Ground-state phase diagram of the Blume–Capel model on the honeycomb lattice

The infinite honeycomb lattice consists of the integer points (x, y) with x − y not divisible by 3, with metric R² = x² + xy + y². Each site has a spin S = 0 or ±1, and H = Σ J SᵢSⱼ + Σ D Sᵢ², counting each pair once, with couplings labelled by symmetry class.

class | R² | example | pairs per site
1 | 1 | (1,0) to (0,1) | 3/2
2 | 3 | (2,0) to (0,1) | 3

Bound the ground-state energy per site, E₀, for all real J₁, J₂ and D.

With spatial averages Q = ⟨S²⟩ and C = ⟨SᵢSⱼ⟩, the energy per site is E = DQ + (3/2)J₁C₁ + 3J₂C₂. An inequality that holds in every state of a small cluster can be averaged over all the cluster's symmetry images. That makes it a linear constraint on these moments in any configuration, periodic or not. Below, a, b, c, … are the values on a cluster's sites, in order, and brackets give the classes of their pairs.

On the pair a (2,0), b (0,1) [in class 2], the integer N = a−b has ⟨N⟩ = 0 and ⟨N²⟩ = 2Q − 2C₂, so N(N−1) ≥ 0 gives L₁ = Q − C₂ ≥ 0.
On the equilateral triangle a (2,0), b (0,1), c (1,2) [all pairs in class 2], ab + ac + bc ≥ −1 in all 3³ states, so L₂ = 1 + 3C₂ ≥ 0.
On the centred triangle a (1,−1), b (1,0), c (2,0), d (0,1) [ab, bc, bd in class 1; ac, ad, cd in 2], a² + c² + d² − ab + 2ac + 2ad − bc − bd + 2cd ≥ 0 in all 3⁴ states, so L₃ = Q − C₁ + 2C₂ ≥ 0.
On the sites of L₃, a² + c² + d² + ab + 2ac + 2ad + bc + bd + 2cd ≥ 0 in all 3⁴ states, so L₄ = Q + C₁ + 2C₂ ≥ 0.
On the centred triangle a (1,−1), b (1,0), c (2,0), d (0,1), add these lines, whose means follow the arrows:
  6b² + a² + c² + d² → 9Q
  −5(ab + bc + bd) → −15C₁
  2(ac + ad + cd) → 6C₂
Over 3⁴ states the least sum is 0, so L₅ = 3Q − 5C₁ + 2C₂ ≥ 0.
On the sites of L₅, add:
  6b² + a² + c² + d² → 9Q
  5(ab + bc + bd) → 15C₁
  2(ac + ad + cd) → 6C₂
Over 3⁴ states the least sum is 0, so L₆ = 3Q + 5C₁ + 2C₂ ≥ 0.
On the sites of L₃, 2b² − 2ab + ac + ad − 2bc − 2bd + cd ≥ −1 in all 3⁴ states, so L₇ = 1 + 2Q − 6C₁ + 3C₂ ≥ 0.
On the sites of L₃, 2b² + 2ab + ac + ad + 2bc + 2bd + cd ≥ −1 in all 3⁴ states, so L₈ = 1 + 2Q + 6C₁ + 3C₂ ≥ 0.
On the sites of L₅, add:
  2b² + a² + c² + d² → 5Q
  −3(ab + bc + bd) → −9C₁
  2(ac + ad + cd) → 6C₂
Over 3⁴ states the least sum is 0, so L₉ = 5Q − 9C₁ + 6C₂ ≥ 0.
On the sites of L₅, add:
  2b² + a² + c² + d² → 5Q
  3(ab + bc + bd) → 9C₁
  2(ac + ad + cd) → 6C₂
Over 3⁴ states the least sum is 0, so L₁₀ = 5Q + 9C₁ + 6C₂ ≥ 0.

These, with the obvious 1 − Q ≥ 0, enclose a polytope with 8 vertices. As E is linear, its least value at a vertex bounds E₀ from below.

vertex | k with Lₖ = 0 | Q | C₁ | C₂ | E
I | 1, 5, 7 | 1 | 1 | 1 | (3J₁ + 6J₂ + 2D)/2
II | 1, 6, 8 | 1 | −1 | 1 | (6J₂ + 2D − 3J₁)/2
III | 1, 3, 4, 5, 6, 9, 10 | 0 | 0 | 0 | 0
IV | 2, 3, 7, 9 | 1 | 1/3 | −1/3 | (J₁ − 2J₂ + 2D)/2
V | 2, 4, 8, 10 | 1 | −1/3 | −1/3 | (2D − J₁ − 2J₂)/2
VI | 2, 3, 4 | 2/3 | 0 | −1/3 | (2D − 3J₂)/3
VII | 5, 7, 9 | 2/3 | 4/9 | 1/9 | (2J₁ + J₂ + 2D)/3
VIII | 6, 8, 10 | 2/3 | −4/9 | 1/9 | (J₂ + 2D − 2J₁)/3

Periodic structures realize these:
I: S = +1 everywhere.
II: S = −1 where x − y ≡ 2 mod 3; otherwise S = +1 (2-site cell).
III: S = 0 everywhere.
IV: S = −1 where x − y ≡ 1, 2 mod 6; otherwise S = +1 (4-site cell).
V: S = −1 where x + y ≡ 0 mod 2; otherwise S = +1 (4-site cell).
VI: S = −1 at (1,0), (0,1); S = +1 at (2,0), (2,1); otherwise S = 0, with periods (3,0), (0,3) (6-site √3×√3 cell).
VII: S = −1 where x + y ≡ 0, 1 mod 6; S = +1 for 3, 4; otherwise S = 0 (12-site cell).
VIII: S = −1 at (0,−1), (2,0), (0,1), (1,3); S = +1 at (−1,0), (1,0), (0,2), (0,4); otherwise S = 0, with periods (3,−3), (3,3) (12-site cell).

As all 8 are realized, the bound is always exact. A realized vertex is a ground state wherever no adjacent vertex (in brackets) is lower, for example:
II: J₁ ≥ 0 (I), 3J₁ ≥ 6J₂ + 2D (III), J₁ ≥ 4J₂ (V), 5J₁ ≥ 16J₂ + 2D (VIII).
III: 3J₁ + 6J₂ + 2D ≥ 0 (I), 6J₂ + 2D ≥ 3J₁ (II), J₁ + 2D ≥ 2J₂ (IV), 2D ≥ J₁ + 2J₂ (V), 2D ≥ 3J₂ (VI), 2J₁ + J₂ + 2D ≥ 0 (VII), J₂ + 2D ≥ 2J₁ (VIII).
IV: J₁ + 4J₂ ≥ 0 (I), 2J₂ ≥ J₁ + 2D (III), J₁ ≤ 0 (V), 3J₁ + 2D ≤ 0 (VI), J₁ + 8J₂ ≥ 2D (VII).
V: 4J₂ ≥ J₁ (II), J₁ + 2J₂ ≥ 2D (III), J₁ ≥ 0 (IV), 3J₁ ≥ 2D (VI), 8J₂ ≥ J₁ + 2D (VIII).
VI: 3J₂ ≥ 2D (III), 3J₁ + 2D ≥ 0 (IV), 2D ≥ 3J₁ (V).
VII: 5J₁ + 16J₂ + 2D ≥ 0 (I), 2J₁ + J₂ + 2D ≤ 0 (III), 2D ≥ J₁ + 8J₂ (IV).
VIII: 16J₂ + 2D ≥ 5J₁ (II), 2J₁ ≥ J₂ + 2D (III), J₁ + 2D ≥ 8J₂ (V).

The last table starts from the box in which each moment has its own range, and admits the Lₖ by cluster size. It counts the region's vertices and those that a structure realizes. The searches whose results were kept took 0.1 s, with candidate clusters and inequalities already listed.

inequalities | vertices | realized | relative volume
none | 8 | 2 | 6.35
up to 2 sites | 8 | 2 | 4.76
up to 3 sites | 8 | 2 | 2.65
up to 4 sites | 8 | 8 | 1.00